Entropy of a five-state model with exclusions up to second neighbours on the square lattice

Each site of the infinite square lattice is in one of the states a, b, c, d, e. Horizontal, vertical and diagonal neighbours must form one of the pairs aa, ab, ac, ad, bc, be, in either order. All allowed configurations have weight 1. Bound κ = lim Z^(1/N), where Z sums these weights on a rectangle of N sites with free boundaries. The entropy per site is ln κ.

Bounds are rounded outwards (lower ones down, upper ones up), and the gaps between them come from the printed numbers.

Let λₙ and μₙ be the growth factors of Z per row on an open strip and on a cylinder, with rows of n sites. Building Z column by column instead uses a matrix S that is symmetric, because the weights are mirror symmetric. Rayleigh's principle for S, with half of a strip as trial vector, gives κ^(n−m) ≥ λₙ/λₘ for odd m < n, and tr Sⁿ gives κⁿ ≤ μₙ for even n (Calkin–Wilf).

Each growth factor is the top eigenvalue of a transfer matrix T. Rows equivalent under spatial symmetry form one class, as do those joined by a slash, which continue alike. Entry (i, j) sums the weights of all rows of class j that can follow one of class i. Rows that are forbidden, or that nothing can follow, are left out.

Strip of 1, on a, b, c, d, e: T = [1 1 1 1 0; 1 0 1 0 1; 1 1 0 0 0; 1 0 0 0 0; 0 1 0 0 0] has the characteristic factor x³ − 2x² − 3x + 3, so λ₁ ≈ 2.6996.
Strip of 2, on aa, ab, ac, ad/bc: T = [1 2 2 4; 1 0 2 0; 1 2 0 0; 1 0 0 0], so λ₂ = 4. Closing it changes nothing, so μ₂ = λ₂.
Strip of 3, on aaa, aab, aac, aad, aba/bab, abc/bad, aca/cac, acb/cad, ada/bcb/cbc/dad, bac: T = [1 2 2 2 2 4 2 4 4 2; 1 1 2 1 0 0 2 2 0 1; 1 2 1 1 2 2 0 0 0 1; 1 1 1 1 0 0 0 0 0 0; 1 0 2 0 0 0 2 0 0 0; 1 0 1 0 0 0 0 0 0 0; 1 2 0 0 2 0 0 0 0 0; 1 1 0 0 0 0 0 0 0 0; 1 0 0 0 0 0 0 0 0 0; 1 1 1 0 0 0 0 0 0 1] has the characteristic factor x³ − 10x² + 17x − 4, so λ₃ ≈ 7.9164.
Cylinder of 3, on aaa, aab, aac, aad/abc: T = [1 3 3 9; 1 0 3 0; 1 3 0 0; 1 0 0 0] has the characteristic factor x² − 7x + 9, so μ₃ = (7 + √13)/2 ≈ 5.3028.
Cylinder of 4, on aaaa, aaab, aaac, aaad, aabc, abab, abac, abad/abcb, acac, acad/acbc, adad/bcbc: T = [1 4 4 4 8 2 4 8 2 8 4; 1 1 4 1 2 0 1 0 2 2 0; 1 4 1 1 2 2 1 2 0 0 0; 1 1 1 1 0 0 0 0 0 0 0; 1 1 1 0 1 0 0 0 0 0 0; 1 0 4 0 0 0 0 0 2 0 0; 1 1 1 0 0 0 1 0 0 0 0; 1 0 1 0 0 0 0 0 0 0 0; 1 4 0 0 0 2 0 0 0 0 0; 1 1 0 0 0 0 0 0 0 0 0; 1 0 0 0 0 0 0 0 0 0 0] has the characteristic factor x³ − 14x² + 33x − 4, so μ₄ ≈ 11.045.

Each eigenvalue lies between a Rayleigh quotient and the largest ratio (Tv)ᵢ/vᵢ of a positive vector (Collatz–Wielandt), and what follows uses those enclosures unrounded, or the exact values. The table takes the best m, and gives the least gap so far in ln κ over the entropy, Δ ≈ 0.59 per site. The time at n = 5 includes finding μ₅.
n | m | κ ≥ | κ ≤ | gap/Δ | time
2 | 1 | 1.4816 | 2.0000 | 51% | <0.01 s
3 | 1 | 1.7124 | – | 26% | <0.01 s
4 | 3 | 1.7202 | 1.8231 | 9.8% | 0.01 s
5 | 3 | 1.7833 | – | 3.7% | 0.03 s
6 | 3 | 1.7819 | 1.8058 | 2.1% | 0.3 s
7 | 5 | 1.7971 | – | 0.82% | 0.3 s
8 | 5 | 1.7968 | 1.8033 | 0.58% | 10 s

Parity matters here: λ₃/λ₂ = 1.979 exceeds κ and μ₃^(1/3) = 1.744 is below κ. The trial vector may also weight the states a, b, c, d, e along each side of the strip: (4, 2, 2, 1, 0) lifts √(λ₃/λ₁) from 1.7124 to 1.8001, and (2, 1, 1, 0, 1) lifts √(λ₅/λ₃) from 1.7833 to 1.8022.

Altogether 1.8022 ≤ κ ≤ 1.8033, so 0.58900 ≤ ln κ ≤ 0.58962. With activities exp(∓0.2) for state a, μ₈ gives κ ≤ 1.5559 and κ ≤ 2.0956. By convexity, with κ ≥ 1.8022, its share ρ of the sites obeys 0.734 ≤ ρ ≤ 0.755.